Binary alloy on the fcc lattice, with V₁, V₂, V₃ and V₄

The infinite fcc lattice consists of the integer points (x, y, z) with x + y + z even, with metric R² = x² + y² + z². Each site has an occupation n = 0 or 1, and H = Σ V nᵢnⱼ, counting each pair once, with couplings labelled by symmetry class. A solute atom has n = 1, and a host atom n = 0.

class | R² | example | pairs per site
1 | 2 | (0,0,0) to (1,1,0) | 6
2 | 4 | (0,0,0) to (2,0,0) | 3
3 | 6 | (0,0,0) to (2,1,1) | 12
4 | 8 | (0,0,0) to (2,2,0) | 6

Bound the least energy per site E₀ at each concentration θ from 0 to 1/2, for (V₁, V₂, V₃, V₄) = (5, −3, 2, −2), (20, 6, 9, −11), (3, 1, −3, 2) and (12, −3, −1, 3).

With spatial averages θ = ⟨n⟩ and P = ⟨nᵢnⱼ⟩, the energy per site is E = 6V₁P₁ + 3V₂P₂ + 12V₃P₃ + 6V₄P₄. An inequality that holds in every state of a small cluster can be averaged over all the cluster's symmetry images. That makes it a linear constraint on these moments in any configuration, periodic or not. Below, a, b, c, … are the values on a cluster's sites, in order, and brackets give the classes of their pairs. Coexisting domains of two structures attain the chord between their points (θ, E). Kanamori's method proves a chord to be E₀ by writing E minus the chord as a sum of nonnegative terms.

For (5, −3, 2, −2), E = 30P₁ − 9P₂ + 24P₃ − 12P₄. A search of periodic cells suggests these structures, with moments (θ, P₁, P₂, P₃, P₄):
I: the pure host; (0, 0, 0, 0, 0); E = 0
II: solute atoms only at (0,0,0), with periods (2,0,0), (0,2,0), (0,0,2) (4-site cell, L1₂ order); (1/4, 0, 1/4, 0, 1/4); E = −21/4
III: solute atoms only where y ≡ 0 mod 2 (2-site cell, L1₀ order); (1/2, 1/6, 1/2, 1/6, 1/2); E = −3/2

On the pair a (0,0,0), b (2,2,0) [in class 4], L₁ = ⟨b(1−a)⟩ = θ − P₄ ≥ 0.
On the right triangle a (0,0,0), b (2,0,0), c (0,1,1) [ac in class 1; ab in 2; bc in 3], the integer N = a−b+c has ⟨N⟩ = θ and ⟨N²⟩ = 3θ + 2P₁ − 2P₂ − 2P₃, so N(N−1) ≥ 0 gives L₂ = θ + P₁ − P₂ − P₃ ≥ 0.
Chord I–II is exact, as E + 21θ = 12L₁ + 9L₂ + 21P₁ + 33P₃ ≥ 0.
On (0,0,0), (2,2,0), (1,0,1) [ac in 1; bc in 3; ab in 4], (b+c−a)(b+c−a−1) ≥ 0 gives L₃ = θ − P₁ + P₃ − P₄ ≥ 0.
On the tetrahedron a (0,−1,−1), b (2,0,0), c (1,1,0), d (1,0,1) [bc, bd, cd in 1; ab, ac, ad in 3], N = a+b+c+d has ⟨N⟩ = 4θ and ⟨N²⟩ = 4θ + 6P₁ + 6P₃, so (N−1)(N−2) ≥ 0 gives L₄ = 1 − 4θ + 3P₁ + 3P₃ ≥ 0.
Chord II–III is exact, as E − (15θ − 9) = 6L₁ + 9L₂ + 6L₃ + 9L₄ ≥ 0.

The formation energies E − 33θ are −27/2 (II) and −18 (III). A linear program at fixed θ also bounds E₀, starting from the range that the one-site moment leaves each term alone (Fréchet's inequalities). The table gives its bound at the θ of II and III as larger clusters are admitted, and the worst gap there, relative to the 39/4 by which III beats a random arrangement with the same θ, which has E = 33/4.

θ | 1/4 | 1/2 | gap
each term alone (Fréchet) | −21/4 | −21/2 | 92%
plus L on ≤ 3 sites | −21/4 | −21/2 | 92%
plus L on ≤ 4 sites | −21/4 | −3/2 | 0

For (20, 6, 9, −11), E = 120P₁ + 18P₂ + 108P₃ − 66P₄. The candidates are:
I: θ = 0, E = 0
IV: solute atoms only at (0,0,0), with periods (2,2,0), (2,0,2), (0,2,2) (8-site cell, space group Fm-3m); (1/8, 0, 0, 0, 1/8); E = −33/4
II: θ = 1/4, E = −12
V: solute atoms only at (0,0,0), (0,1,1), (0,1,3), with periods (2,2,0), (2,0,2), (0,2,2) (8-site cell, space group I4/mmm); (3/8, 1/12, 1/4, 1/12, 3/8); E = −5/4
III: θ = 1/2, E = 14

Chord I–IV is exact, as E + 66θ = 66L₁ + 120P₁ + 18P₂ + 108P₃ ≥ 0.
On a (1,0,−1), b (1,−1,0), c (0,0,0), d (2,0,0), e (1,1,0), f (0,−1,1), g (1,0,1), k (0,1,1), add these lines, whose means follow the arrows:
  −(a + b + c + d + e + f + g + k) → −8θ
  ab + ac + ad + ae + bc + bd + bf + bg + ce + cf + cg + ck + de + dg + eg + ek + fg + gk → 18P₁
  ag + be + cd + fk → 4P₂
  af + ak + bk + df + dk + ef → 6P₃
Over 2⁸ states the least sum is −1, so L₅ = 1 − 8θ + 18P₁ + 4P₂ + 6P₃ ≥ 0.
Chord IV–II is exact, as E − (−30θ − 9/2) = 66L₁ + (9/2)L₅ + 39P₁ + 81P₃ ≥ 0.
On the sites of L₅, add:
  −2(a + b + c + d + e + f + g + k) → −16θ
  ab + ac + ad + ae + bc + bd + bf + bg + ce + cf + cg + ck + de + dg + eg + ek + fg + gk → 18P₁
  ag + be + cd + fk → 4P₂
  af + ak + bk + df + dk + ef → 6P₃
Over 2⁸ states the least sum is −3, so L₆ = 3 − 16θ + 18P₁ + 4P₂ + 6P₃ ≥ 0.
Chord II–V is exact, as E − (86θ − 67/2) = 45L₁ + 21L₃ + 20L₄ + (9/2)L₆ ≥ 0.
On the sites of L₅, add:
  −3(a + b + c + d + e + f + g + k) → −24θ
  ab + ac + ad + ae + bc + bd + bf + bg + ce + cf + cg + ck + de + dg + eg + ek + fg + gk → 18P₁
  ag + be + cd + fk → 4P₂
  af + ak + bk + df + dk + ef → 6P₃
Over 2⁸ states the least sum is −6, so L₇ = 3 − 12θ + 9P₁ + 2P₂ + 3P₃ ≥ 0.
Chord V–III is exact, as E − (122θ − 47) = 45L₁ + 21L₃ + 20L₄ + 9L₇ ≥ 0.
The formation energies E − 180θ are −123/4 (IV), −57 (II), −275/4 (V) and −76 (III). At θ = 1/2 the linear program's bound, with Fréchet's inequalities always kept, drops from 14 to 7 without L₃ and 19/2 without L₇. No other single L matters there.

For (3, 1, −3, 2), E = 18P₁ + 3P₂ − 36P₃ + 12P₄. The candidates are:
I: θ = 0, E = 0
VI: solute atoms only where 2y − z ≡ 0, 3 mod 8 (8-site cell, space group C2/m); (1/4, 1/48, 1/12, 5/48, 0); E = −25/8
VII: solute atoms only where 2x + z ≡ 0, 1 mod 4 (4-site cell, chalcopyrite-like order); (1/2, 1/6, 1/3, 1/3, 1/6); E = −6

On the tetrahedron a (0,0,0), b (2,0,0), c (0,2,0), d (0,0,2) [ab, ac, ad in 2; bc, bd, cd in 4], N = b+c+d−a has ⟨N⟩ = 2θ and ⟨N²⟩ = 4θ − 6P₂ + 6P₄, so N(N−1) ≥ 0 gives L₈ = θ − 3P₂ + 3P₄ ≥ 0.
On the sites of L₄, N = b+c+d−a has ⟨N⟩ = 2θ and ⟨N²⟩ = 4θ + 6P₁ − 6P₃, so N(N−1) ≥ 0 gives L₉ = θ + 3P₁ − 3P₃ ≥ 0.
On a (0,0,0), b (1,1,0), c (2,2,0), d (1,0,1), e (0,1,1), f (2,1,1), g (1,2,1), k (2,0,2), l (1,1,2), m (0,2,2), add:
  a + c + k + m → 4θ
  bd + be + bf + bg + de + df + dl + eg + el + fg + fl + gl − (ab + ad + ae + bc + cf + cg + dk + em + fk + gm + kl + lm) → 0, in class 1
  bl + dg + ef → 3P₂
  −(af + ag + al + bk + bm + cd + ce + cl + dm + ek + fm + gk) → −12P₃
  ac + ak + am + ck + cm + km → 6P₄
Over 2¹⁰ states the least sum is 0, so L₁₀ = 4θ + 3P₂ − 12P₃ + 6P₄ ≥ 0.
Chord I–VI is exact, as E + (25/2)θ = (1/2)L₈ + 6L₉ + (3/2)L₁₀ + (3/2)P₄ ≥ 0.
On the regular tetrahedron a (0,0,0), b (2,2,0), c (2,0,2), d (0,2,2) [all pairs in class 4], N = a+b+c+d has ⟨N⟩ = 4θ and ⟨N²⟩ = 4θ + 12P₄, so (N−1)(N−2) ≥ 0 gives L₁₁ = 1 − 4θ + 6P₄ ≥ 0.
Chord VI–VII is exact, as E − (−(23/2)θ − 1/4) = (1/2)L₈ + 6L₉ + (3/2)L₁₀ + (1/4)L₁₁ ≥ 0.
The formation energies E + 3θ are −19/8 (VI) and −9/2 (VII). At θ = 1/2 the linear program's bound drops from −6 to −423/56 without L₉, −10 without L₁₀ and −265/44 without L₁₁. No other single L matters there.

For (12, −3, −1, 3), E = 72P₁ − 9P₂ − 12P₃ + 18P₄. The candidates are:
I: θ = 0, E = 0
VIII: solute atoms only where 2x + z ≡ 0 mod 5 (5-site cell, D1ₐ order); (1/5, 0, 1/15, 1/15, 0); E = −7/5
IX: solute atoms only where 2x + z ≡ 0 mod 4 (4-site cell, D0₂₂ order); (1/4, 0, 1/6, 1/12, 1/12); E = −1
X: solute atoms only where x + 2z ≡ 0, 3 mod 7 (7-site cell, space group C2/m); (2/7, 1/42, 1/7, 5/42, 1/21); E = −1/7
VII: θ = 1/2, E = 8

Chord I–VIII is exact, as E + 7θ = 3L₈ + 4L₉ + 60P₁ + 9P₄ ≥ 0.
On a (2,0,0), b (1,1,0), c (0,2,0), d (1,0,1), e (0,1,1), f (0,0,2) [ab, ad, bc, bd, be, ce, de, df, ef in 1; ae, bf, cd in 3; ac, af, cf in 4], N = a+b+c+d+e+f has ⟨N⟩ = 6θ and ⟨N²⟩ = 6θ + 18P₁ + 6P₃ + 6P₄, so (N−1)(N−2) ≥ 0 gives L₁₂ = 1 − 6θ + 9P₁ + 3P₃ + 3P₄ ≥ 0.
Chord VIII–IX is exact, as E − (8θ − 3) = 3L₈ + 7L₉ + 3L₁₂ + 24P₁ ≥ 0.
On the regular tetrahedron a (0,0,0), b (1,1,0), c (1,0,1), d (0,1,1) [all pairs in class 1], N = a+b+c+d has ⟨N⟩ = 4θ and ⟨N²⟩ = 4θ + 12P₁, so (N−1)(N−2) ≥ 0 gives L₁₃ = 1 − 4θ + 6P₁ ≥ 0.
Chord IX–X is exact, as E − (24θ − 7) = 3L₈ + 7L₉ + 3L₁₂ + 4L₁₃ ≥ 0.
On a (1,0,−1), b (0,1,−1), c (2,1,−1), d (1,2,−1), e (0,0,0), f (2,0,0), g (1,1,0), k (0,2,0), l (2,2,0), m (1,0,1), o (0,1,1), p (2,1,1), r (1,2,1), add:
  −4(a + b + c + d + e + f + k + l + m + o + p + r) − 9g → −57θ
  3(ag + bg + cg + dg + eg + fg + gk + gl + gm + go + gp + gr) + ab + ac + ae + af + bd + be + bk + cd + cf + cl + dk + dl + em + eo + fm + fp + ko + kr + lp + lr + mo + mp + or + pr → 60P₁
  ad + am + bc + bo + cp + dr + ef + ek + fl + kl + mr + op → 12P₂
  ak + al + ao + ap + bf + bl + bm + br + ce + ck + cm + cr + de + df + do + dp + ep + er + fo + fr + km + kp + lm + lo → 24P₃
  ar + bp + co + dm + el + fk → 6P₄
Over 2¹³ states the least sum is −10, so L₁₄ = 10 − 57θ + 60P₁ + 12P₂ + 24P₃ + 6P₄ ≥ 0.
Chord X–VII is not proved: E − (38θ − 515/46) = (73/23)L₈ + (100/23)L₉ + (63/46)L₁₁ + (216/23)L₁₃ + (1/23)L₁₄ ≥ 0 falls 9/46 short, at moments (7/23, 5/138, 19/138, 19/138, 5/138) for which no structure was found.
The formation energies E − 69θ are −76/5 (VIII), −73/4 (IX), −139/7 (X) and −53/2 (VII). At θ = 1/2 the linear program's bound drops from 8 to 43/6 without L₁₃. No other single L matters there.

The searches whose results were kept took 0.5 s, with candidate clusters and inequalities already listed.